He⁺ at 1 bohr from a dielectric, m = 1: a lower bound from the local energy, built term by term

An electron is kept in z > 0 by a hard wall, and is at distance b from a nucleus B of charge 2, fixed on the z axis at z = 1. Its distance from B's mirror image A is a. The medium behind the wall gives each charge an image of −0.5 times that charge. E is the lowest level with angular momentum 1 about the z axis. In atomic units, without the constant Coulomb energy between A and B,
  H = −∇²/2 + V, with V = 1/a − 2/b − 1/(8z).
A large variational calculation gives E ≈ −0.168511 (computed), and the continuum for this symmetry starts at −0.0078125. The task is to prove a lower bound without a basis set.

The configurations are 0 ≤ a − b ≤ 2 ≤ a + b. Let c = (a² + b² − 4)/(2ab), the cosine of the angle between the directions to A and B. Also z = (a² − b²)/4. The lowest state is unique and has no nodes beyond those that its symmetry forces, so it is χ times a function of a and b, where χ = x + iy. As ∇²χ = 0, ∇²(χf) = χΔf, where Δf = ∇²f + 2∇χ·∇f/χ. Then
  |∇a|² = 1, |∇b|² = 1, ∇a·∇b = c, Δa = 4/a, Δb = 4/b.

The local energy of φ = χ exp(−S) is
  W = Hφ/φ = V + ΔS/2 − |∇S|²/2.
For any state ψ of this form, integration by parts gives ⟨ψ|H − W|ψ⟩ = ∫|∇ψ − ψ∇φ/φ|²/2 ≥ 0, so E ≥ inf W (Barta's inequality). Here S must be finite inside the region. It may have cusps, but no kink across a surface, which would add a delta function to W. W is concave in the coefficients of S, so optimizing them is a convex problem with one constraint for each configuration, and only a few constraints are active. Adding a multiple of f to S changes W at the rate Δf/2 − ∇S·∇f. It can raise the best bound by at most its coefficient times the sum of these rates, weighted by the active constraints' Lagrange multipliers. Limits are for ε → 0⁺. Where W diverges, the constraint is that its leading coefficient is not negative, and the rates are those of that coefficient. The rates use the printed coefficients. Multipliers and optimized values are only computed. The multipliers add up to 1, apart from those where W diverges, and negligible ones are left out. “Proved” means that W ≥ the bound, with its denominators cleared, was verified rigorously for all configurations by Bernstein subdivision. Proved bounds are rounded down, and the gaps and their percentages come from the bounds and E as printed.

Start with S = αb + βa + γ ln(a² − b²), for which
  W = (2β + 1)/a + 2(α − 1)/b − 1/(8z) − 2γa²/(a² − b²)² − 2γb²/(a² − b²)² + 4γabc/(a² − b²)² − (β + 2γa/(a² − b²))²/2 − (α − 2γb/(a² − b²))²/2 − c(α − 2γb/(a² − b²))(β + 2γa/(a² − b²)).
With γ = −0.2, β = −0.1 and α = 1.01, E ≥ −0.47 is proved, which leaves a gap of 0.30 to the computed E.
At the optimum, the active constraints are:
  (1) a = 1/ε + 1 + 1.065ε, b = 1/ε + 1 − 1.065ε (far away): W → −α²/2 − αβ − β²/2 − 20000γ²/45369 − 20000γ/45369 − 25/213, multiplier 0.76
  (2) a = 1.525, b = 0.475 (between A and B): multiplier 0.24
Constraint (2) lies on a = 1 + 0.5ℓ, b = 1 − 0.5ℓ for some ℓ, where
  W = −γ(2 + ℓ)²/(8ℓ²) − γ(4 − ℓ²)/(4ℓ²) − γ(2 − ℓ)²/(8ℓ²) − 1/(4ℓ) + 2(2β + 1)/(2 + ℓ) + 4(α − 1)/(2 − ℓ) − (0.5γ(2 + ℓ)/ℓ + 0.5γ(2 − ℓ)/ℓ − α + β)²/2.

Each new term comes from a scan of simple ones, with constants sized from the variational wave function. Every candidate in turn is added, with all the coefficients roughly optimized, and one is picked by how much of the gap it closes, with a penalty for a long Δf. The other candidates shown are sampled afterwards, favouring those that gain, but leaving out any that beat it or nearly tie. Pairs of the candidates shown are tried too, though some may be skipped. A pair is kept only if it looks clearly better than those tried that include the term picked and have no tiny coefficient. The search also tries dropping a term that it added earlier, or changing any constant in it. These tries are reported only when they are adopted.

Round 1. About 60 candidates are tried for a term δf, including these:
  f = ln(a), Δf = 3/a².
  f = ln(a + b), Δf = 4/(a(a + b)) + 4/(b(a + b)) − 2(1 + c)/(a + b)².
  f = a², Δf = 10. It makes ε²W → −2δ² at a = 1/ε + 2, b = 1/ε, so δ = 0.
  f = ln(4 − a + b), Δf = −4/(a(4 − a + b)) + 4/(b(4 − a + b)) + 2(c − 1)/(4 − a + b)².
With all the coefficients optimized again:
  f | rates at (1), (2) | weighted sum | best δ | bound
  ln(a) | 0, 1.6 | 0.38 | 0.81 | −0.271
  ln(a + b) | 0, 2.8 | 0.67 | 0.79 | −0.207
  ln(4 − a + b) | 0, −0.26 | −0.062 | −0.19 | −0.442
Keep ln(a + b), so that S = αb + βa + γ ln(a² − b²) + δ ln(a + b).
With δ = 0.8, γ = −0.6, β = −0.1 and α = 0.65, E ≥ −0.209 is proved, which leaves a gap of 0.040.
At the optimum, the active constraints are:
  (1) a = 4.87, b = 4.38: multiplier 0.88
  (2) a = 2.8, b = 0.8 (on the axis): multiplier 0.12
Constraint (2) lies on a = 2 + b, where
  W = 2(α − 1)/b − 1/(8(1 + b)) + 2δ/(b(2 + 2b)) + 2δ/((2 + 2b)(2 + b)) − 2δ/(2 + 2b)² + (2β + 1)/(2 + b) − 2γ(2 + b)²/(4 + 4b)² + 4γb(2 + b)/(4 + 4b)² − 2γb²/(4 + 4b)² − (α + β + 2δ/(2 + 2b) + 2γ(2 + b)/(4 + 4b) − 2γb/(4 + 4b))²/2.

Round 2. About 55 candidates are tried for a term ηf, including these:
  f = b(a − b)², Δf = 4a²/b − 20a − 8b²/a + 28b + 4ac − 8bc.
  f = a². It makes ε²W → −2η² at a = 1/ε + 2, b = 1/ε, so η = 0.
  f = ab/(3 + a + b), Δf = 4a/(b(3 + a + b)) + 4b/(a(3 + a + b)) + 2c/(3 + a + b) − 2a(3 + c)/(3 + a + b)² − 2b(3 + c)/(3 + a + b)² + 4ab(1 + c)/(3 + a + b)³.
  f = ln(10 + a² − b²), Δf = −16/(10 + a² − b²)².
With all the coefficients optimized again:
  f | rates at (1), (2) | weighted sum | best η | bound
  b(a − b)² | 1.6, 1.6 | 1.6 | 0.0099 | −0.194
  ab/(3 + a + b) | −0.067, 0.71 | 0.026 | 1.6 | −0.190
  ln(10 + a² − b²) | 0.10, −0.18 | 0.066 | 0.42 | −0.184
Keep ln(10 + a² − b²), so that S = αb + βa + γ ln(a² − b²) + δ ln(a + b) + η ln(10 + a² − b²).
With η = 0.4, δ = 0.7, γ = −0.76, β = −0.136 and α = 0.684, E ≥ −0.1845 is proved, which leaves a gap of 0.016.
At the optimum, the active constraints are:
  (1) a = 5.1, b = 4.5: multiplier 0.53
  (2) a = 4.3, b = 2.3 (on the axis): multiplier 0.45
  (3) a = 1.3, b = 0.7 (between A and B): multiplier 0.02

Round 3. About 55 candidates are tried for a term ζf, including these:
  f = (a − b)⁴, Δf = 16(a − b)³/a − 16(a − b)³/b + 24(1 − c)(a − b)².
  f = (a − b)²/(2 + (a − b)²), Δf = 4(8 − 22a² + 44ab − 22b² − a⁴ + 4a³b − 6a²b² + 4ab³ − b⁴)/(ab(2 + a² − 2ab + b²)³).
  f = (a − b)², Δf = 20 − 8a/b − 8b/a − 4c.
  f = 1/a, Δf = −2/a³.
  f = ln(a).
  f = (a − b)³, Δf = −12a²/b + 48a + 12b²/a − 48b − 12ac + 12bc.
One more from the sample is left out, because its weighted sum of rates is unreliable.
With all the coefficients optimized again:
  f | rates at (1), (2), (3) | weighted sum | best ζ | bound
  (a − b)⁴ | 0.49, −13, 13 | −5.3 | −0.0028 | −0.1782
  (a − b)²/(2 + (a − b)²) | 0.098, −0.090, 2.8 | 0.067 | 0.19 | −0.1768
  (a − b)² | 0.37, −1.6, 10 | −0.32 | −0.046 | −0.1753
  1/a | 0.0090, 0.020, −2.4 | −0.034 | −0.81 | −0.1778
  ln(a) | −0.027, −0.058, 3.4 | 0.028 | 0.46 | −0.1791
  (a − b)³ | 0.47, −4.9, 13 | −1.7 | −0.0096 | −0.1769
Keep (a − b)², so that S = αb + βa + γ ln(a² − b²) + δ ln(a + b) + η ln(10 + a² − b²) + ζ(a − b)².
With ζ = −0.05, η = 0.4, δ = 0.84, γ = −0.95, β = 0.103 and α = 0.434, E ≥ −0.1754 is proved, which leaves a gap of 0.0069.
At the optimum, the active constraints are:
  (1) a = 3.99, b = 2.56: multiplier 0.731
  (2) a = 11.94, b = 11.67: multiplier 0.26
  (3) a = 1.23, b = 0.77 (between A and B): multiplier 0.009

Round 4. About 45 candidates are tried for a term κf, including these:
  f = ab, Δf = 4a/b + 4b/a + 2c. It makes ε²W → −2κ² at a = 1/ε + 2, b = 1/ε, so κ = 0.
  f = (a − b)⁵, Δf = 20(a − b)⁴/a − 20(a − b)⁴/b + 40(1 − c)(a − b)³.
  f = ab/(a + b), Δf = −4(2ab − a⁴ − a³b − ab³ − b⁴)/(ab(a + b)³).
  f = 1/a.
  f = b(a − b)².
  f = ln(20 + b²), Δf = 10/(20 + b²) − 4b²/(20 + b²)².
  f = ln(50 + a² + b²), Δf = 4(254 + 3a² + 3b²)/(50 + a² + b²)².
With all the coefficients optimized again:
  f | rates at (1), (2), (3) | weighted sum | best κ | bound
  (a − b)⁵ | 3.1, 0.0078, 5.6 | 2.3 | 0.00063 | −0.1741
  ab/(a + b) | 0.054, −0.18, −0.29 | −0.0099 | −0.086 | −0.1746
  1/a | 0.013, 0.0029, −3.5 | −0.021 | −0.30 | −0.1729
  b(a − b)² | −0.32, 0.82, 6.4 | 0.037 | no gain (meaning under about 1% of what is left to gain)
  ln(20 + b²) | 0.051, −0.066, −0.090 | 0.019 | 0.19 | −0.1733
  ln(50 + a² + b²) | 0.029, −0.057, 0.27 | 0.0088 | 0.36 | −0.1740
Keep 1/a, so that S = αb + βa + γ ln(a² − b²) + δ ln(a + b) + η ln(10 + a² − b²) + ζ(a − b)² + κ/a.
With κ = −0.3, ζ = −0.03, η = 0.52, δ = 0.695, γ = −0.945, β = −0.005 and α = 0.549, E ≥ −0.1731 is proved, which leaves a gap of 0.0046.

In all, S = 0.549b − 0.005a − 0.945 ln(a² − b²) + 0.695 ln(a + b) + 0.52 ln(10 + a² − b²) − 0.03(a − b)² − 0.3/a
gives E ≥ −0.1731. The gap is 1.5% of the first one, and 2.9% of the binding energy. Optimized, all the terms give −0.1729, and leaving out one that was added earlier would give:
  without ln(a + b): −0.1840
  without ln(10 + a² − b²): −0.190
  without (a − b)²: −0.1778